A lower bound from overlapping impurity models for a C₁₀H₁₀ non-Kekulé diradical with one hexagon in the Hubbard model

The molecule is C₁₀H₁₀, with the SMILES [CH2]C(=C)c1cccc([CH2])c1. Its 10 carbons, numbered in that order, have one π orbital each, and the 10 bonds are 1–2–3, 4–5–6–7–8–9, 2–4, 4–10 and 8–10. The Hamiltonian is H = −t Σ hᵢⱼ + U Σ nᵢ↑nᵢ↓, where hᵢⱼ = Σσ (c†ᵢσ cⱼσ + h.c.) hops along a bond. Here t = 1 and U = 2, so energies are in units of t.

We bound E₀, the lowest energy of this finite lattice model with 10 π electrons, by writing H as small impurity models plus free electrons.

Bounds are rounded outwards (lower ones down, upper ones up). Gaps and their percentages come from the printed numbers.

The Hückel levels are ±2.243, ±1.693, ±1.192, ±0.827 and 0 (twice), so 10 free electrons leave an open shell, with two in the two orbitals at 0. The best determinant found, which breaks spin symmetry with |n↑ − n↓| up to 0.75, gives −7.556 and a Lanczos vector of spin 0 over 63,504 determinants gives E₀ ≤ −8.070. The difference, 0.514, serves as the correlation energy.

Let P be the spin-summed density matrix of free electrons at a temperature τ. For τ = 0.3, the best of seven tried for single atoms, the chemical potential is 0.00 and the occupations, each rounded from its full value, are over 1.99, 1.99, 1.96, 1.88, 1.00 (×2), 0.12, 0.04, 0.01 and under 0.01. In P, atom i is tied to just one other orbital, its bath fᵢ ∝ Σ Pᵢⱼcⱼ over j ≠ i. Since 2n↑n↓ = (n − 1)² + (n − 1), we take from H, for each atom, the two-orbital piece (nᵢ − 1)² − vΣσ(c†ᵢσfᵢσ + h.c.), with fᵢ normalized. What remains has no interaction, and the lowest energies of all the parts add up to a lower bound, although the fᵢ overlap. A piece's lowest energy is 0.5 − √(0.25 + 4v²). Below, fᵢ is row i of 100P, rounded and without its smallest entries, for the first of the equivalent atoms; v is tuned; and the slack is the piece's mean in the symmetry-averaged trial state less its bound.

atoms | fᵢ ∝ | v | energy ≥ | slack
1, 3 | 64c₂ − 14c₁₀ − 12c₅ + 7c₇ + 3c₉ | 0.2 | −0.1404 | 0.096
2 | 64c₁ + 64c₃ + 38c₄ − 5c₆ − 4c₈ | 0.83 | −1.2337 | 0.061
4 | 62c₁₀ + 57c₅ + 38c₂ − 23c₇ − 9c₉ | 0.55 | −0.7084 | 0.051
5 | 64c₆ + 57c₄ − 20c₈ − 12c₁ − 12c₃ | 0.38 | −0.4098 | 0.084
6 | 66c₇ + 64c₅ − 24c₁₀ − 11c₉ − 5c₂ | 0.63 | −0.8556 | 0.035
7 | 66c₆ + 51c₈ − 23c₄ + 7c₁ + 7c₃ | 0.35 | −0.3603 | 0.089
8 | 62c₉ + 53c₁₀ + 51c₇ − 20c₅ − 4c₂ | 0.99 | −1.5422 | 0.059
9 | 62c₈ − 11c₆ − 9c₄ + 3c₁ + 3c₃ | 0.26 | −0.2214 | 0.124
10 | 62c₄ + 53c₈ − 24c₆ − 14c₁ − 14c₃ | 0.35 | −0.3603 | 0.090

The 10 pieces add up to at least −5.9725. H's one-body matrix less theirs has eigenvalues e = ±1.059, ±0.435, ±0.014, ±0.002 and 0 (twice), and the remainder is Σ e(n − 1) over those orbitals. With 10 electrons Σ e(n − 1) is at least −3.021, so E₀ ≥ −3.021 − 5.9725 = −8.9935. The 10 pieces' slacks add up to 0.785, which is 85% of the 0.9235 between this and the upper bound.

With P unrounded, τ sets how far the baths reach. A piece can also be a bond with its baths (orthogonalized to it and each other), any one-body terms and tuned shares of U. Each bound is found and verified in about 0.2 s for atoms and 0.8 s for bonds, and gaps are shares of the correlation energy.

τ | neighbours' share of Σ Pᵢⱼ², i ≠ j | E₀ ≥ from 10 atoms | gap | E₀ ≥ from 10 bonds | gap
0.1 | 91% | −9.018 | 184% | −8.400 | 64%
0.2 | 92% | −9.009 | 183% | −8.394 | 63%
0.3 | 93% | −8.990 | 179% | −8.382 | 61%
0.5 | 96% | −9.018 | 184% | −8.361 | 57%
0.7 | 98% | −9.104 | 201% | −8.361 | 57%
1 | 99% | −9.213 | 222% | −8.384 | 61%
2 | 99.9% | −9.361 | 251% | −8.468 | 77%

At τ = 0.7, the 13 connected triples with their baths (up to six orbitals, 35 s) give E₀ ≥ −8.198, a gap of 25%. Without baths, the bounds and gaps are −11.909 (747%) for atoms, −10.765 (524%) for bonds, −9.528 (284%) for triples and −8.548 (93%) for connected sets of four. At best, −8.198 ≤ E₀ ≤ −8.070. At other U, the best of those temperatures give:

U | best determinant | E₀ ≤ | τ | E₀ ≥ from atoms | gap | τ | E₀ ≥ from bonds | gap
0.5 | −10.7779 | −10.8155 | 0.1 | −11.0919 | 735% | 0.1 | −10.8875 | 191%
1 | −9.667 | −9.812 | 0.2 | −10.325 | 354% | 0.2 | −9.963 | 104%
4 | −4.621 | −5.563 | 0.7 | −6.993 | 152% | 1 | −5.978 | 44%
8 | −2.450 | −3.170 | 2 | −4.503 | 185% | 2 | −3.541 | 52%